Classical Heisenberg spins on the Lieb lattice, with J₁, J₂ and J₃″

The infinite Lieb lattice consists of the integer points (x, y) with no odd coordinate (type A) or one (type B), with metric R² = x² + y². Each site has a classical unit vector S in three dimensions, and H = Σ J Sᵢ·Sⱼ, counting each pair once, with couplings labelled by symmetry class.

class | R² | example | pairs per site
1 | 1 | (0,0) to (1,0), A–B | 4/3
2 | 2 | (1,0) to (0,1), B–B | 4/3
3″ | 4 | (0,1) to (2,1), B–B, no site at its midpoint | 2/3

Bound the ground-state energy per site, E₀, for (J₁, J₂, J₃″) = (3, 1, −1), (−6, 3, 1), (3, −1, 3) and (−5, −3, 3).

Decimal bounds are rounded outwards (lower ones down, upper ones up). Gaps come from the printed bounds.

The Luttinger–Tisza method relaxes |S| = 1 on every site to ⟨|S|²⟩ = 1 on average. The energy is then a quadratic form in Fourier modes, so E₀ ≥ min λ(k), where λ is the lowest eigenvalue of Λ = ½ Σ J e^(ik·r), summed over the separations r from one sublattice to another. Here k·r = ux + vy, and the sublattices are those of (0,0), (0,1) and (1,0). The nonzero upper entries are
Λ₁₂ = J₁ cos v
Λ₁₃ = J₁ cos u
Λ₂₂ = J₃″ cos 2u
Λ₂₃ = 2J₂ cos u cos v
Λ₃₃ = J₃″ cos 2v

Symmetric points of the zone, with some exact eigenvalues, are:
k₁ = (0°, 0°): J₃″ − 2J₂, and two more
k₂ = (90°, 0°): J₃″, and two more
k₃ = (90°, 90°): −J₃″ (×2), 0

For (3, 1, −1), in terms of each class's mean C = ⟨Sᵢ·Sⱼ⟩, the energy per site is E = 4C₁ + (4/3)C₂ − (2/3)C₃″ ≥ −6. A squared sum of the spins a, b, c, … of a cluster is never negative, and averaging it over the cluster's symmetry images constrains these means. Brackets give the classes of its pairs. Elaborate squares can do better than simple ones, but are listed only where they match the best bound from λ.
On the right triangle a (0,0), b (1,0), c (0,1) [ab, ac in class 1; bc in 2], L₁ = ⟨|3a + 2b + 2c|²⟩ = 17 + 24C₁ + 8C₂ ≥ 0. So E + 7/2 = (1/6)L₁ + (2/3)(1 − C₃″) ≥ 0.
In floating point, λ = −3.7720, −2.5414, 0 at the symmetric points. The least found is −3.7720, at k₁. That is weaker than the bound so far. The eigenvector at (0°, 0°) would need |S|² = (1.68, 0.66, 0.66) on the sublattices.
Lyons and Kaplan fix ⟨|S|²⟩ on each type of site, so a shift of Λ’s diagonal that sums to zero costs unit spins nothing. Adding 1 on A and −1/2 on B lifts the least λ to −7/2, at k₁.
Coplanar spins at azimuth k·r + φ on the site at r (one φ for each sublattice), with k = (0°, 0°), φ = (0°, −138.6°, 138.6°), all at polar angle 90° (as whenever none is given), have C = (−0.75011107, 0.12533323, 1) and E ≤ −3.4999. So −7/2 ≤ E₀ ≤ −3.4999. Relative to the size of the upper bound, the gaps were 71% (bonds) and 0.0029% (squares, at the level of rounding).

For (−6, 3, 1), E = −8C₁ + 4C₂ + (2/3)C₃″ ≥ −38/3.
On the sites of L₁, L₂ = ⟨|b + c − a|²⟩ = 3 − 4C₁ + 2C₂ ≥ 0. So E + 20/3 = 2L₂ + (2/3)(1 + C₃″) ≥ 0.
Here λ = −5.6788, −6.5208, −1 at the symmetric points. The least found is −6.5208, at k₂. A grid of N steps along each reciprocal period misses at most B(2π/N)²/8, where B sums bounds on Λ's second derivatives in those phases. With B = 6, the grids N = 8, 64, 8192 (refined only where needed, in interval arithmetic) each have the least λ = −6.520797, and so prove E₀ ≥ −6.99, −6.5281, −6.5208. The eigenvector at (90°, 0°) would need |S|² = (1.38, 1.62, 0) on the sublattices.
Adding 54/25 on A and −27/25 on B lifts the least λ to −6.3235, at k₂. With B = 6, the grid N = 8192 has the least λ = −6.3235, and so proves E₀ ≥ −6.3236.
Coplanar spins with k = (180°, 0°), φ = (0°, 60°, 120°) have C = (1/2, −1/2, 1) and E = −16/3. Coplanar spins with k = (90°, 0°), φ = (180°, 180°, 0°) and polar angles (55.4°, 110.9°, 0°) have C = (0.567125, −0.356738, 0.127262) and E ≤ −5.8791. Coplanar spins, optimized in the 12-site cell with periods (4,0), (0,4) (directions not listed), have C = (0.70711, 0, −1) and E ≤ −6.3235. So −6.3236 ≤ E₀ ≤ −6.3235. The gaps were 100.3% (bonds), 5.4% (squares), 3.1% (Luttinger–Tisza) and 0.0016% (Lyons–Kaplan, all from the grid and rounding).

For (3, −1, 3), E = 4C₁ − (4/3)C₂ + 2C₃″ ≥ −22/3.
On the square a (1,0), b (0,1), c (2,1), d (1,2) [ab, ac, bd, cd in 2; ad, bc in 3″], ⟨|a − b − c + d|²⟩ = 4 − 8C₂ + 4C₃″, so L₃ = 1 − 2C₂ + C₃″ ≥ 0. So E + 29/6 = (1/6)L₁ + (4/3)L₃ + (2/3)(1 + C₃″) ≥ 0.
Here λ = −3.7720, −4.8541, −3 at the symmetric points. The least found is −4.8541, at k₂. That is weaker than the bound so far. The eigenvector at (90°, 0°) would need |S|² = (0.83, 2.17, 0) on the sublattices.
Adding −7/12 on A and 7/24 on B lifts the least λ to −4.8284, at k₂. With B = 7, the grid N = 8192 has the least λ = −4.8284, and so proves E₀ ≥ −4.8285.
Coplanar spins with k = (138.6°, 41.4°), φ = (0°, 180°, 0°) have C = (−0.75011107, 0.56266662, 0.12533323) and E ≤ −3.4999. Coplanar spins with k = (90°, 0°), φ = (180°, 0°, 0°) and polar angles (26.1°, 127.7°, 180°) have C = (−0.897643, 0.611527, 0.373965) and E ≤ −3.6580. Coplanar spins, optimized in the 12-site cell with periods (4,0), (0,4) (directions not listed), have C = (−0.7071, 0, −1) and E ≤ −4.8284. So −4.8285 ≤ E₀ ≤ −4.8284. The gaps were 52% (bonds), 0.10% (squares) and 0.0021% (Lyons–Kaplan, all from the grid and rounding).

For (−5, −3, 3), E = −(20/3)C₁ − 4C₂ + 2C₃″ ≥ −38/3. Better, E + 26/3 = 2L₃ + (20/3)(1 − C₁) ≥ 0.
Here λ = −8.7284, −6.7202, −3 at the symmetric points. The least found is −8.7284, at k₁. That is weaker than the bound so far. The eigenvector at (0°, 0°) would need |S|² in about the ratio 1 : 0.76 : 0.76 on the sublattices.
Adding 4/3 on A and −2/3 on B lifts the least λ to −26/3, at k₁.
Collinear spins with k = (0°, 0°), φ = (0°, 0°, 0°) have C = (1, 1, 1) and E = −26/3. So E₀ = −26/3. The gaps were 46% (bonds) and 0 (squares).